Weighted clusters for a compass–Γ-type model on the octahedral lattice, K = (1, 1), Γ = 1

Spins 1/2 with Pauli matrices σ = (X, Y, Z) sit on the infinite octahedral lattice (corner-sharing octahedra, as the anions of a cubic perovskite). Its 3D cell has three sites (A1 to A3), and A2(−1,0,1) is A2 shifted by (−1,0,1) cells. Each cell's twelve bonds form two symmetry classes:
class 1, K₁ = 1: x-bonds A1–A2, A1–A2(−1,0,1), A1–A3, A1–A3(−1,1,0), A2–A3(0,1,0), A2–A3(0,0,−1) (making a connected net)
class 2, K₂ = 1: y-bonds A1–A2(−1,0,0), A1–A2(0,0,1), A1–A3(−1,0,0), A1–A3(0,1,0), A2–A3, A2–A3(0,1,−1) (making sheets)
H = Σ K σᵞᵢσᵞⱼ + Γ Σ (σᵅᵢσᵝⱼ + σᵝᵢσᵅⱼ) counts each bond once, with Γ = 1. Here γ is the bond's own axis, and α and β are the other two. Bound the ground-state energy per site, e.

Bounds are rounded outwards (lower ones down, upper ones up), and a tiny safety margin can shift even round values. Gaps and percentages come from the printed numbers.

Let k₁, k₂ be the means of ⟨σᵞσᵞ⟩ over each class and g₁, g₂ those of ⟨σᵅσᵝ + σᵝσᵅ⟩ over each class. Then e = 2k₁ + 2k₂ + 2g₁ + 2g₂. One bond is diagonal in Bell states, with levels −1, −1, −1, 3. Term by term, e ≥ −4 × 1 = −4.0000.

Any state bounds e from above. These repeat a unit along the given cell vectors, perhaps with commuting or disjoint gates on top, so that interval arithmetic can evaluate them on the infinite lattice.
optimized unit | repeated by | e ≤
six unentangled spins | (1,1,0) (1,0,1) (0,1,1) | −3.4641
six spins with 24 commuting gates exp(−iθSᶻSᶻ), one a bond, in local axes | (1,1,0) (1,0,1) (0,1,1) | −3.4663
one 12-site cluster | (1,0,1) (1,0,−1) (0,2,0) | −3.4654
one 12-site cluster joined by three 4-site gates | (1,0,1) (1,0,−1) (0,2,0) | −3.4661

For Anderson's cluster bound, spread one cell's total couplings, 6 for k₁, 6 for k₂, 6 for g₁ and 6 for g₂, over the matching terms in a cluster, to make an operator W. Averaged over its symmetry copies, ⟨W⟩ = 3e in the ground state, so e ≥ λ/3 for its lowest eigenvalue λ. The weights can be tuned, and other terms added with weights that cancel over equivalent places, since neither changes that average. These are five of 38 clusters tried with tuned weights, each the best trade-off of bound and simplicity in its size range, except IV, picked as a weaker contrast:
I, a triangle with two of its 15 neighbours: A1, A2, A3, A2(0,0,1), A3(0,1,0)
II, a class-2 triangle with three of its 15 neighbours: A1, A2(−1,0,0), A3(−1,0,0), A1(−1,0,0), A2(−1,0,1), A3(−1,1,0)
III, a square with four of its 16 neighbours: A1, A2, A1(0,0,−1), A2(−1,0,0), A3, A3(0,1,0), A3(−1,0,−1), A3(−1,1,−1)
IV, a square with four of its 18 neighbours: A1, A2, A1(1,0,0), A2(0,0,1), A1(0,0,−1), A2(−1,0,0), A1(1,0,1), A2(1,0,1)
V, A1 with its eight neighbours and two further sites: A1, A2(−1,0,0), A2(0,0,1), A3(−1,0,0), A3(0,1,0), A1(1,0,0), A1(−1,0,0), A2, A3, A2(−1,0,1), A3(−1,1,0)

The table has certified lower bounds on e, with the number of free weights in brackets. The gap is from a row's best bound to the best trial state's energy, relative to that energy's magnitude, 3.4663.
cluster | sites | bonds by class | equal weights | tuned weights | added pair terms | added four-site terms | gap | seconds
I | 5 | 4+4 | −3.5829 | −3.4782 (6) | −3.4700 (33) | −3.4700 (114) | 0.11% | 0.6
II | 6 | 6+6 | −3.4700 | none free | none free | none free | 0.11% | 0.1
III | 8 | 6+6 | −3.4752 | −3.4731 (4) | −3.4714 (23) | not run | 0.15% | 0.7
IV | 8 | 4+6 | −4.0001 | −4.0001 (4) | −4.0001 (23) | not run | 15% | 0.2
V | 11 | 12+12 | −3.4691 | −3.4690 (10) | −3.4675 (65) | not run | 0.035% | 21
On V, tuned weights close 3.6% of the gap from −3.4691 and added pair terms 54%. The 6 sites of II beat the 8 of IV by 0.5301.

Number the sites of II from 1 to 6. Equal weights put 1 for k₁ on 1–5, 1–6, 2–4, 2–6, 3–4, 3–5; 1 for k₂ on 1–2, 1–3, 2–3, 4–5, 4–6, 5–6; 1 for g₁ on 1–5, 1–6, 2–4, 2–6, 3–4, 3–5; 1 for g₂ on 1–2, 1–3, 2–3, 4–5, 4–6, 5–6. Interval Cholesky factorization proves W ≥ −10.4099, so e ≥ −3.4700.

The best lower bound is the table's entry for V with added pair terms, whose certificate isn't printed. So −3.4675 ≤ e ≤ −3.4663. Diagonalizing 12 sites with periods (1,1,1) (1,1,−1) (1,−1,1) gives an uncertified −2.1255, which the upper bound rules out for the infinite lattice.

Reusing cluster II, without added terms, at other values of Γ gives these bounds, beside its uncertified means:
Γ | e ≥ | k₁ | k₂ | g₁ | g₂
0.25 | −2.2828 | −0.90 | −0.16 | −0.01 | −0.32
0.5 | −2.5331 | −0.82 | −0.11 | −0.06 | −0.61
0.75 | −2.9406 | −0.72 | −0.04 | −0.15 | −0.80
1.25 | −4.0946 | −0.53 | 0.15 | −0.35 | −0.99
1.5 | −4.8008 | −0.41 | 0.24 | −0.46 | −1.03
2 | −6.4010 | −0.20 | 0.38 | −0.65 | −1.04
Used as a trial state at another Γ, the original ground state has energy e + (2g₁ + 2g₂)(Γ − 1), which can't be below that row's bound. Since e ≤ −3.4663, Γ = 1.25 gives 2g₁ + 2g₂ ≥ (−4.0946 + 3.4663)/0.25 ≥ −2.514 and Γ = 0.75 gives 2g₁ + 2g₂ ≤ (−2.9406 + 3.4663)/(−0.25) ≤ −2.102.